Six particles with a power-law potential in one dimension: the lowest level of each permutation symmetry

Six particles of equal mass move in the one-dimensional continuum at zero total momentum, with H = Σpᵢ²/2m + Σv(rᵢⱼ) over 15 pairs and v(r) = r³. Units are ħ = m = 1. Functions of their positions are sorted by Young diagrams, from the symmetric [6] to the antisymmetric [1,1,1,1,1,1]. Bound the bottom E of the spectrum for each diagram. Which orderings follow?

Bounds and ranges are rounded outwards (lower ends down, upper ends up). Gaps come from the printed numbers.

Pairs. At zero total momentum H is the sum over pairs of ap² + v with a = 2/6 (Hall–Post), so an even pair is above that operator's lowest even level, and an odd pair above its lowest odd one. These are at least 0.529 and 1.784. On average, even pairs outnumber odd ones by the diagram's content, Σ(column − row).
Stars. H is also half the sum, over each choice of a central particle, of the others moving independently around it in ap² + v with a = 1/5 (Lévy-Leblond). They must fill its levels as if each column of the diagram were one kind of fermion. Let Fₙ be the sum of the lowest n, and F′ₙ the same for particles that must vanish at the centre, which see each odd level twice. A column of length n then contributes [(6 − n)Fₙ + nF′ₙ₋₁]/2. The lowest states are at or above 0.389, 1.313, 2.425, 3.625, 4.900 and 6.232.
diagram | content | even, odd pairs | pairs: E ≥ | star sum | stars: E ≥
[6] | 15 | 15, 0 | 7.93 | 15 F₁ | 5.83
[5,1] | 9 | 12, 3 | 11.70 | 2 F₂ + F′₁ + 10 F₁ | 8.60
[4,2] | 5 | 10, 5 | 14.21 | 4 F₂ + 2 F′₁ + 5 F₁ | 11.37
[4,1,1] | 3 | 9, 6 | 15.46 | 1.5 F₃ + 1.5 F′₂ + 7.5 F₁ | 13.04
[3,3] | 3 | 9, 6 | 15.46 | 6 F₂ + 3 F′₁ | 14.15
[3,2,1] | 0 | 7.5, 7.5 | 17.34 | 1.5 F₃ + 1.5 F′₂ + 2 F₂ + F′₁ + 2.5 F₁ | 15.81
[3,1,1,1] | −3 | 6, 9 | 19.23 | F₄ + 2 F′₃ + 5 F₁ | 22.19
[2,2,2] | −3 | 6, 9 | 19.23 | 3 F₃ + 3 F′₂ | 20.25
[2,2,1,1] | −5 | 5, 10 | 20.48 | F₄ + 2 F′₃ + 2 F₂ + F′₁ | 24.97
[2,1,1,1,1] | −9 | 3, 12 | 22.99 | 0.5 F₅ + 2.5 F′₄ + 2.5 F₁ | 31.98
[1,1,1,1,1,1] | −15 | 0, 15 | 26.76 | 3 F′₅ | 48.32
Stars beat pairs for [3,1,1,1], [2,2,2], [2,2,1,1], [2,1,1,1,1] and [1,1,1,1,1,1].

Upper bounds come from one determinant for each column, a product that has exactly that symmetry because the columns fill nested sets of oscillator orbitals, the lowest being exp(−r²/2s). With Q quanta, their internal kinetic energy is (Q + 2.5)/2s, and their potential energy is a sum of Talmi integrals Iₖ, the means of v in the densities r²ᵏ exp(−r²/2s). As v is convex in r², any tangent α + λr² lies below it, and that solvable problem bounds E from the same side (envelope theory). The gap to the best lower bound is relative to the trial state's kinetic energy.
diagram | Q | ⟨V⟩ | s | E ≤ | envelope: E ≥ | gap
[6] | 0 | 15I₀ | 0.261 | 7.99 | 6.62 | 1.3%
[5,1] | 1 | 12I₀ + 3I₁ | 0.247 | 11.79 | 9.91 | 1.3%
[4,2] | 2 | (39/4)I₀ + (9/2)I₁ + (3/4)I₂ | 0.239 | 15.71 | 13.40 | 16%
[4,1,1] | 3 | (69/8)I₀ + (45/8)I₁ − (9/8)I₂ + (15/8)I₃ | 0.228 | 20.08 | 17.05 | 25%
[3,3] | 3 | (33/4)I₀ + (9/2)I₁ + (9/4)I₂ | 0.232 | 19.75 | 17.05 | 23%
[3,2,1] | 4 | (111/16)I₀ + (111/16)I₁ − (27/16)I₂ + (45/16)I₃ | 0.224 | 24.19 | 20.83 | 23%
[3,1,1,1] | 6 | (43/8)I₀ + (595/64)I₁ − (141/16)I₂ + (485/32)I₃ − (175/16)I₄ + (315/64)I₅ | 0.212 | 33.46 | 28.75 | 23%
[2,2,2] | 6 | (321/64)I₀ + (129/16)I₁ − (81/32)I₂ + (45/16)I₃ + (105/64)I₄ | 0.215 | 32.98 | 28.75 | 21%
[2,2,1,1] | 7 | (135/32)I₀ + (651/64)I₁ − 9I₂ + (465/32)I₃ − (315/32)I₄ + (315/64)I₅ | 0.209 | 37.81 | 32.85 | 22%
[2,1,1,1,1] | 10 | a sum up to I₇ | 0.198 | 52.52 | 45.66 | 22%
[1,1,1,1,1,1] | 15 | a sum up to I₉ | 0.187 | 77.83 | 68.38 | 20%

What follows. The bounds order 51 of the 55 pairs of diagrams, through chains of these steps: [6] is below [5,1]; [5,1] is below [4,2]; [4,2] is below [4,1,1] and [3,3]; [4,1,1] and [3,3] are below [3,2,1]; [3,2,1] is below [3,1,1,1], [2,2,2] and [2,2,1,1]; [3,1,1,1], [2,2,2] and [2,2,1,1] are below [2,1,1,1,1]; and more. The step from [6] to [5,1] costs between 3.71 and 3.86.